Choosing moments to bound the energy of a six-site piece of the square lattice in the Hubbard model

The sites, with one orbital each, lie on a square grid:

 1   2   3
     4   5   6

The six nearest-neighbour bonds are 1–2–3, 4–5–6, 2–4 and 3–5. The Hamiltonian is H = −t Σ hᵢⱼ + U Σ nᵢ↑nᵢ↓, where hᵢⱼ = Σσ (c†ᵢσ cⱼσ + h.c.) hops along a bond. Here t = 1 and U = 4, so energies are in units of t.

E₀ is the lowest energy of this finite lattice model with six electrons. Which of 11 families of constraints raise a lower bound on it most cheaply?

Bounds are rounded outwards (lower ones down, upper ones up), and in the table of candidates, shares between 1.5% and 2% are rounded down. Unless stated otherwise, gaps and percentages come from the printed numbers.

The one-electron levels are ±2.236, ±1 and 0 (twice), so six free electrons leave an open shell, with two in the two orbitals at 0, at a total of −6.47. With the interaction, the best determinant found, with Sᶻ = 1, gives E₀ ≤ −2.6635, and a Lanczos vector of spin 1 over 400 determinants gives E₀ ≤ −3.0861. Their difference, 0.4226, serves as the correlation energy.

A ground state makes the matrix ⟨A†B⟩ positive semidefinite for A, B in any list of operators, and has ⟨A†(Σnᵢ − 6)⟩ = 0, so the least ⟨H⟩ under these conditions is a lower bound. The first list has 1, cᵢσ, nᵢ, nᵢ↑nᵢ↓, cᵢ↑cᵢ↓, the spins Sᵢ and their adjoints. Averaging over spin rotations, particle–hole conjugation and the four permutations of the sites that preserve H leaves 34 unknown moments, and the bound is −6.4722, which up to rounding is no better than dropping the interaction. No state has the optimal moments found. They make site 2 empty, single and double with probabilities p₀ = 0.000, p₁ = 1.000 and p₂ = 0.000, for which Cauchy–Schwarz limits √(⟨h₁₂⟩² + ⟨h₂₃⟩² + ⟨h₂₄⟩²) to √(8p₁)(√p₀ + √p₂) = 0.00, yet they have √(1.447² + 0.894² + 0.894²) = 1.92.

At site 2 the equations of motion are
  [c₂↑, H] = −c₁↑ − c₃↑ − c₄↑ + 4n₂↓c₂↑,
  [n₂↓c₂↑, H] = 4n₂↓c₂↑ − (n₂↓c₁↑ − S⁻₂c₁↓ + c†₁↓c₂↑c₂↓) − (n₂↓c₃↑ − S⁻₂c₃↓ + c†₃↓c₂↑c₂↓) − (n₂↓c₄↑ − S⁻₂c₄↓ + c†₄↓c₂↑c₂↓).
They suggest some of these 11 candidates, each taken together with adjoints, spin-rotated images and i ↔ j:
- Hubbard operators: nᵢ↓cᵢ↑ on the 6 sites
- spin-flip hops: c†ᵢ↑cⱼ↓ on the 6 bonds
- triplet pairs: cᵢ↑cⱼ↑ on the 6 bonds
- spin-dressed electrons: Sᶻᵢcⱼ↑ + S⁻ᵢcⱼ↓ on the 6 bonds
- pair-dressed holes: c†ⱼ↓cᵢ↑cᵢ↓ on the 6 bonds
- assisted hops: Σσ (nᵢ,−σ − ½)c†ᵢσ cⱼσ on the 6 bonds
- distant spin dressings: Sᶻᵢcₖ↑ + S⁻ᵢcₖ↓ on the 6 pairs i, k two bonds apart
- distant hops: c†ᵢσ cₖσ′ on the 6 pairs i, k two bonds apart
- three-site operators: the spin-½ parts of c†cc, one factor per site, on the 8 connected triples
- four-site density matrices: ρ ⪰ 0 on the 7 connected sets of four
- stationarity conditions: ⟨[H, A†B]⟩ = 0, true of any eigenstate, for A and B of the form cᵢ↑ or nᵢ↓cᵢ↑

Each round tries every candidate left. The table gives the share of the remaining gap that it closes, and in brackets the moments that it adds. Of those that close at least 2% and a third of the round's largest share, the best per added moment is kept. A row ends when its family is kept. We stop after six rounds. Figures for sets whose bounds aren't printed use unrounded values.

candidate | round 1 | round 2 | round 3 | round 4 | round 5 | round 6
Hubbard operators | 81% (8)
spin-flip hops | 0.1% (12) | 0% (12) | 10% (12) | 0% (12) | 0% (0) | 0% (0)
triplet pairs | 0% (6) | 0% (6) | 0% (6) | 0% (6) | 0% (0) | 0% (0)
spin-dressed electrons | 0% (16) | 62% (21)
pair-dressed holes | 51% (13) | 6% (20) | 1.6% (32) | 4% (39) | 10% (33) | 21% (18)
assisted hops | 43% (52) | 0% (50) | 0% (50) | 0% (50) | 3% (36) | 3% (8)
distant spin dressings | 0% (13) | 41% (17) | 59% (28)
distant hops | 0% (34) | 0% (30) | 37% (25) | 0% (21) | 1% (8) | 1% (6)
three-site operators | 0% (63) | 13% (85) | 65% (109) | 30% (142)
four-site density matrices | 96% (757) | 85% (750) | 74% (732) | 47% (710) | 56% (633)
stationarity conditions | 0% (8) | 0% (6) | <0.1% (6) | <0.1% (6) | 8% (3) | 5% (1)

round | added | moments | largest block | seconds for the kept set | E₀ ≥ | gap/correlation energy
1 | Hubbard operators | 42 | 6 | 0.04 | −3.7275 | 152%
2 | spin-dressed electrons | 63 | 10 | 0.04 | −3.3293 | 58%
3 | distant spin dressings | 91 | 14 | 0.05 | −3.1852 | 23%
4 | three-site operators | 233 | 26 | 0.1 | −3.1556 | 16%
5 | four-site density matrices | 866 | 26 | 2.1 | −3.1169 | 7.3%
6 | pair-dressed holes | 884 | 30 | 2.3 | −3.1105 | 5.8%

The spin-dressed electrons work together with the Hubbard operators: they raise the bound by under 0.001 in round 1, but by 0.3982 in round 2. Once the Hubbard operators are in, the gain from four-site density matrices falls from 3.242 to 0.544. Leaving one family out of the final set multiplies its gap by 1.30 (Hubbard operators), 2.6 (spin-dressed electrons), 1.15 (distant spin dressings), 1.78 (three-site operators), 2.6 (four-site density matrices) and 1.26 (pair-dressed holes).

Here are some uncertified moments of the optima found, beside the symmetry-averaged trial state's. Spin correlations are left out where the energy needn't fix them yet.

moment | round 1 | round 2 | round 6 | trial state
⟨n₁↑n₁↓⟩ | 0.051 | 0.058 | 0.061 | 0.062
⟨n₂↑n₂↓⟩ | 0.111 | 0.108 | 0.115 | 0.116
⟨n₃↑n₃↓⟩ | 0.059 | 0.068 | 0.073 | 0.073
⟨h₁₂⟩ | 1.115 | 1.081 | 1.073 | 1.084
⟨h₂₃⟩ | 0.817 | 0.760 | 0.740 | 0.730
⟨S₁·S₂⟩ | – | −0.431 | −0.400 | −0.402
⟨S₂·S₃⟩ | – | −0.279 | −0.219 | −0.221

The mean occupations per one-electron orbital, each rounded on its own, are:

level | round 1 | round 2 | round 6 | trial state
−2.236 | 1.913 | 1.851 | 1.839 | 1.839
−1.000 | 1.707 | 1.698 | 1.677 | 1.669
0.000 | 1.000 | 1.000 | 1.000 | 1.000
1.000 | 0.293 | 0.302 | 0.323 | 0.331
2.236 | 0.087 | 0.149 | 0.161 | 0.161

With the multipliers checked in interval arithmetic, the families kept give −3.1105 ≤ E₀ ≤ −3.0861. For other values of U, here is the bracket with the first list and Hubbard operators, and the share of it that one more family closes.

U | −8 | −2 | 1 | 2 | 8 | 16
E₀ ≤ | −25.817 | −10.398 | −5.333 | −4.398 | −1.817 | −0.964
E₀ ≥ | −26.473 | −10.819 | −5.562 | −4.819 | −2.473 | −1.412
spin-flip hops | 0% | 0% | 0% | 0% | 0% | 0%
triplet pairs | 0% | 0% | 0% | 0% | 0% | 0%
spin-dressed electrons | 11% | 19% | 73% | 69% | 61% | 63%
pair-dressed holes | 31% | 24% | 10% | 8% | 5% | 3%
assisted hops | 5% | 0% | 0% | 0% | 0% | 0%
distant spin dressings | 8% | 20% | 59% | 52% | 29% | 15%
distant hops | 0% | 0% | 0% | 0% | 0% | 0%
three-site operators | 12% | 14% | 10% | 12% | 10% | 5%
four-site density matrices | 97% | 86% | 71% | 76% | 94% | 96%
stationarity conditions | 0% | 0% | 0% | 0% | 0% | 0%